Anticommuting sets for the transverse-field Ising model on an infinite chain of period four

Each site has a spin ½ with Pauli matrices X, Y, Z, and a string is a product of these. H is the sum of h over all shifts of the site numbers by multiples of 4. Enclose the ground-state energy per cell, e₀, for
  (a) h = 2Z₁Z₂ + 3Z₂Z₃ + 3Z₃Z₄ + 2Z₄Z₅ − X₁ − X₂ − X₃ − 2X₄
  (b) h = −3Z₁Z₂ − 2Z₂Z₃ − 3Z₃Z₄ − 2Z₄Z₅ − X₁ − X₂ − 4X₃ − X₄
  (c) h = −Z₁Z₂ − Z₂Z₃ − Z₃Z₄ − Z₄Z₅ − 2X₁ − X₂ − 2X₃ − 2X₄

Bounds are rounded outwards (lower ones down, upper ones up). Percentages come from the rounded numbers as printed.

(a) Giving each term its own lowest eigenvalue, e₀ ≥ −15. After averaging the state over shifts, a string and its shifts have the same mean. These terms anticommute:
  Z₁Z₂ with X₁, X₂
  Z₂Z₃ with X₂, X₃
  Z₃Z₄ with X₃, X₄
  Z₄Z₅ with X₄, X₅
A sum Σ aP of mutually anticommuting strings squares to Σ a², so it is at least −√(Σ a²). Splitting the terms into such groups,
  −X₂ + 2Z₁Z₂ ≥ −√(1 + 4) = −√5
  −X₃ + 3Z₂Z₃ ≥ −√(1 + 9) = −√10
  −2X₄ + 3Z₃Z₄ ≥ −√(4 + 9) = −√13
  −X₅ + 2Z₄Z₅ ≥ −√(1 + 4) = −√5
and e₀ ≥ −2√5 − √10 − √13 ≥ −11.2400.

Putting a = ⟨P⟩ gives Σ⟨P⟩² ≤ 1 on any such set. These inequalities can be added with weights, even where the sets overlap. The weighted sets
  2 × {Z₁Z₂, X₁}
  2 × {Z₂Z₃, X₂}
  1 × {Z₂Z₃, X₃}
  1 × {Z₃Z₄, X₃}
  2 × {Z₃Z₄, X₄}
  2 × {Z₄Z₅, X₄}
add up to 2⟨Z₁Z₂⟩² + 3⟨Z₂Z₃⟩² + 3⟨Z₃Z₄⟩² + 2⟨Z₄Z₅⟩² + 2⟨X₁⟩² + 2⟨X₂⟩² + 2⟨X₃⟩² + 4⟨X₄⟩² ≤ 10. By Cauchy–Schwarz, with each squared coupling divided by its coefficient in that sum,
  ⟨h⟩² ≤ 10·(4/2 + 9/3 + 9/3 + 4/2 + 1/2 + 1/2 + 1/2 + 4/4) = 125,
so e₀ ≥ −5√5 ≥ −11.1804.

For an upper bound, take these blocks side by side (unnormalized, with Z = 1 on ↑), repeated every four sites:
  |↑⟩ + 7|↓⟩ on site 1, with ⟨X₁⟩ = 7/25, ⟨Z₁⟩ = −24/25
  7|↑⟩ + |↓⟩ on site 2, with ⟨X₂⟩ = 7/25, ⟨Z₂⟩ = 24/25
  |↑⟩ + 7|↓⟩ on site 3, with ⟨X₃⟩ = 7/25, ⟨Z₃⟩ = −24/25
  5|↑⟩ + |↓⟩ on site 4, with ⟨X₄⟩ = 5/13, ⟨Z₄⟩ = 12/13
A term's mean is the product of its parts' means in the blocks. This gives ⟨h⟩ = 2·(−24/25)·(24/25) + 3·(24/25)·(−24/25) + 3·(−24/25)·(12/13) + 2·(12/13)·(−24/25) − 7/25 − 7/25 − 7/25 − 2·(5/13) = −10.648.

Hence −11.1804 ≤ e₀ ≤ −10.648, a gap of 5.0% of the trial energy's depth below the spectrum's mean (at 0). A ring of 12 sites gives −10.710 (uncertified).

(b) Term by term, e₀ ≥ −17. Grouping the terms,
  −X₁ − 3Z₁Z₂ ≥ −√(1 + 9) = −√10
  −X₂ − 2Z₂Z₃ ≥ −√(1 + 4) = −√5
  −4X₃ − 3Z₃Z₄ ≥ −√(16 + 9) = −5
  −X₄ − 2Z₄Z₅ ≥ −√(1 + 4) = −√5
and e₀ ≥ −5 − 2√5 − √10 ≥ −12.6345.

The weighted sets
  3 × {Z₁Z₂, X₁}
  4 × {Z₁Z₂, X₂}
  5 × {Z₂Z₃, X₃}
  8 × {Z₃Z₄, X₃}
  4 × {Z₄Z₅, X₄}
  1 × {Z₄Z₅, X₅}
add up to 7⟨Z₁Z₂⟩² + 5⟨Z₂Z₃⟩² + 8⟨Z₃Z₄⟩² + 5⟨Z₄Z₅⟩² + 4⟨X₁⟩² + 4⟨X₂⟩² + 13⟨X₃⟩² + 4⟨X₄⟩² ≤ 25. By Cauchy–Schwarz,
  ⟨h⟩² ≤ 25·(9/7 + 4/5 + 9/8 + 4/5 + 1/4 + 1/4 + 16/13 + 1/4) = 109045/728,
so e₀ ≥ −12.2388.

For an upper bound, take these blocks side by side, repeated every four sites:
  7|↑⟩ + |↓⟩ on site 1, with ⟨X₁⟩ = 7/25, ⟨Z₁⟩ = 24/25
  7|↑⟩ + |↓⟩ on site 2, with ⟨X₂⟩ = 7/25, ⟨Z₂⟩ = 24/25
  3|↑⟩ + |↓⟩ on site 3, with ⟨X₃⟩ = 3/5, ⟨Z₃⟩ = 4/5
  7|↑⟩ + |↓⟩ on site 4, with ⟨X₄⟩ = 7/25, ⟨Z₄⟩ = 24/25
This gives ⟨h⟩ = −3·(24/25)·(24/25) − 2·(24/25)·(4/5) − 3·(4/5)·(24/25) − 2·(24/25)·(24/25) − 7/25 − 7/25 − 4·(3/5) − 7/25 = −11.688.

Hence −12.2388 ≤ e₀ ≤ −11.688, a gap of 4.7% of the trial energy's depth below the spectrum's mean (at 0). A ring of 12 sites gives −11.755.

(c) Term by term, e₀ ≥ −11. Grouping the terms,
  −2X₁ − Z₁Z₂ ≥ −√(4 + 1) = −√5
  −X₂ − Z₂Z₃ ≥ −√(1 + 1) = −√2
  −2X₃ − Z₃Z₄ ≥ −√(4 + 1) = −√5
  −2X₄ − Z₄Z₅ ≥ −√(4 + 1) = −√5
and e₀ ≥ −√2 − 3√5 ≥ −8.1225.

The weighted sets
  7 × {Z₁Z₂, X₁}
  4 × {Z₂Z₃, X₂}
  3 × {Z₂Z₃, X₃}
  5 × {Z₃Z₄, X₃}
  2 × {Z₃Z₄, X₄}
  6 × {Z₄Z₅, X₄}
  1 × {Z₄Z₅, X₅}
add up to 7⟨Z₁Z₂⟩² + 7⟨Z₂Z₃⟩² + 7⟨Z₃Z₄⟩² + 7⟨Z₄Z₅⟩² + 8⟨X₁⟩² + 4⟨X₂⟩² + 8⟨X₃⟩² + 8⟨X₄⟩² ≤ 28. By Cauchy–Schwarz,
  ⟨h⟩² ≤ 28·(1/7 + 1/7 + 1/7 + 1/7 + 4/8 + 1/4 + 4/8 + 4/8) = 65,
so e₀ ≥ −√65 ≥ −8.0623.

For an upper bound, start from the state with X₁ = X₂ = X₃ = X₄ = 1, repeated every four sites. With c = cos θ and s = sin θ, U = exp(iθG/2) has U†PU = cP + i·sPG if P anticommutes with G. Apply U, with all its repeats, in turn for
  G = Z₂Y₃, c₁ = 24/25, s₁ = 7/25
  G = Y₁Z₂, c₂ = 24/25, s₂ = 7/25
  G = Y₄Z₅, c₃ = 24/25, s₃ = 7/25
Only products of the fixed strings have nonzero means in the starting state, so ⟨Z₁Z₂⟩ = s₂ = 7/25, ⟨Z₂Z₃⟩ = s₁ = 7/25, ⟨Z₃Z₄⟩ = 0, ⟨Z₄Z₅⟩ = s₃ = 7/25, ⟨X₁⟩ = c₂c₃ = 576/625, ⟨X₂⟩ = c₁c₂ = 576/625, ⟨X₃⟩ = c₁ = 24/25, ⟨X₄⟩ = c₃ = 24/25. This gives ⟨h⟩ = −7/25 − 7/25 − 7/25 − 2·(576/625) − 576/625 − 2·(24/25) − 2·(24/25) = −7.4448.

Hence −8.0623 ≤ e₀ ≤ −7.4448, a gap of 8.3% of the trial energy's depth below the spectrum's mean (at 0). A ring of 12 sites gives −7.596.